Lower bounds from smaller clusters, for charges (−1, +4, −1, −2) of masses (1.5, 1, 1, 1) in a plane

Four point charges move in a continuous plane, with H = Σ pᵢ²/2mᵢ + Σᵢ<ⱼ qᵢqⱼ/rᵢⱼ and ħ = 1. Particles 1 to 4 have charges −1, +4, −1, −2 and masses 1.5, 1, 1, 1. E is the bottom of the spectrum, at zero total momentum. Labels such as 12 name groups of particles. Bound E by splitting H.

Bounds are rounded outwards (lower ones down, upper ones up), with each ν in the sums over pairs rounded down. Gaps, and percentages of them, come from the printed numbers.

If H is split into pieces, E is at least the sum of their ground energies. An attraction −g/r with kinetic energy νk²/2, where the momentum k is conjugate to the separation, has the ground energy −2g²/ν. An isolated pair has ν = 1/mᵢ + 1/mⱼ:
attracting pairs | g | ν | energy alone
12 | 4 | 5/3 | −19.2
23 | 4 | 2 | −16
24 | 8 | 2 | −64

Drop the repulsions (13, 14, 34) and divide each particle's kinetic energy equally among its attractions. Rounded down, the pairs get ν₁₂ = 1; ν₂₃ = ν₂₄ = 4/3, so E ≥ −2[16/1 + 16/(4/3) + 64/(4/3)] = −152.00. Better, particle 2 gives 0.22 to 12 and 0.78 to 24. Then ν₁₂ = 0.8866; ν₂₃ = 1; ν₂₄ = 1.78, and E ≥ −2[16/0.8866 + 16/1 + 64/1.78] ≥ −140.01.

At zero total momentum p₁ can be eliminated, and any combination Σcₙpₙ with cⱼ − cᵢ = 1 (and c₁ = 0) is conjugate to the separation of i and j. A semidefinite program picks
k₁₂ = p₂ + 0.698p₃ + 0.811p₄, ν₁₂ = 1.339
k₂₃ = −0.208p₂ + 0.792p₃ − 0.076p₄, ν₂₃ = 1.614
k₂₄ = −0.365p₂ + 0.004p₃ + 0.635p₄, ν₂₄ = 1.923
To three decimals, Σνk² is 1.665p₂² + 1.665p₃² + 1.665p₄² + 1.332p₂·p₃ + 1.331p₂·p₄ + 1.331p₃·p₄, and twice the kinetic energy is 1.667p₂² + 1.667p₃² + 1.667p₄² + 1.333p₂·p₃ + 1.333p₂·p₄ + 1.333p₃·p₄. Unrounded, the latter minus the former is positive semidefinite. So E ≥ −2[16/1.339 + 16/1.614 + 64/1.923] ≥ −110.29.

A triple can also keep part of a repulsion. Each takes a positive part of the kinetic form, which fixes its three ν (rounded here, with their shares of the isolated values; the rest of each is spent in triples that lack that pair). Its energy is at least inf (hφ)/φ for its Hamiltonian h and any φ > 0 (Barta). Here log φ is a polynomial of 255 terms in compactified distances, and Bernstein expansions verify the infimum. With optimized shares:
123: potential −1.16/r₁₂ − 1.4/r₂₃ + 1/r₁₃, with ν₁₂ = 0.5366 (32%), ν₂₃ = 0.7629 (38%), ν₁₃ = 0.4363 (26%). Its pair 23 alone would have −5.138, and the triple is above −6.611.
124: potential −2.84/r₁₂ − 4.88/r₂₄ + 2/r₁₄, with ν₁₂ = 1.055 (63%), ν₂₄ = 1.221 (61%), ν₁₄ = 0.829 (50%). Its pair 24 alone would have −39.01, and the triple is above −43.015.
234: potential −2.6/r₂₃ − 3.12/r₂₄ + 2/r₃₄, with ν₂₃ = 1.0882 (54%), ν₂₄ = 0.7748 (39%), ν₃₄ = 0.7641 (38%). Its pair 24 alone would have −25.13, and the triple is above −27.161.
So E ≥ −6.611 − 43.015 − 27.161 ≥ −76.79.

From above, 200 correlated Gaussians give E ≤ −75.20, in ball arithmetic. Relative to that energy:
pieces | E ≥ | gap | seconds
pairs, equal shares | −152.00 | 102% | –
pairs, tuned shares | −140.01 | 86% | –
pairs, mixed momenta | −110.29 | 47% | 0.05
triples | −76.79 | 2.1% | 200
Thus −76.79 ≤ E ≤ −75.20, from the row for triples. Triples close 95% of the gap that pairs leave.

The rest is uncertified. The triples' own trial energies add up to −76.23, so up to about 35% of their gap comes from bounding them, and the rest from the splitting. With the repulsions dropped, the best triples would give about −109. In the Gaussian state the repulsion is 3.29 (13), 11.3 (14) and 8.38 (34), or 65% of the pairs' gap of 35.09. Each triple's mean in that state exceeds its bound. The last column is the loss, relative to |E|, of the best splitting without that triple and its copies.
triple | mean | excess, over all copies | loss without it
123 | −6.234 | 0.377 | 5.0%
124 | −42.384 | 0.631 | 20%
234 | −26.588 | 0.573 | 15%

The relaxations' optimal ⟨1/r⟩, beside the Gaussian state's:
pairs | coupling | pairs' optimum | triples' optimum | Gaussians
12 | −4 | 11.9 | 7.4 | 7.25
13 | +1 | dropped | 3.1 | 3.29
14 | +2 | dropped | 5.5 | 5.67
23 | −4 | 9.91 | 5.4 | 5.02
24 | −8 | 16.6 | 15 | 15.5
34 | +2 | dropped | 4.1 | 4.19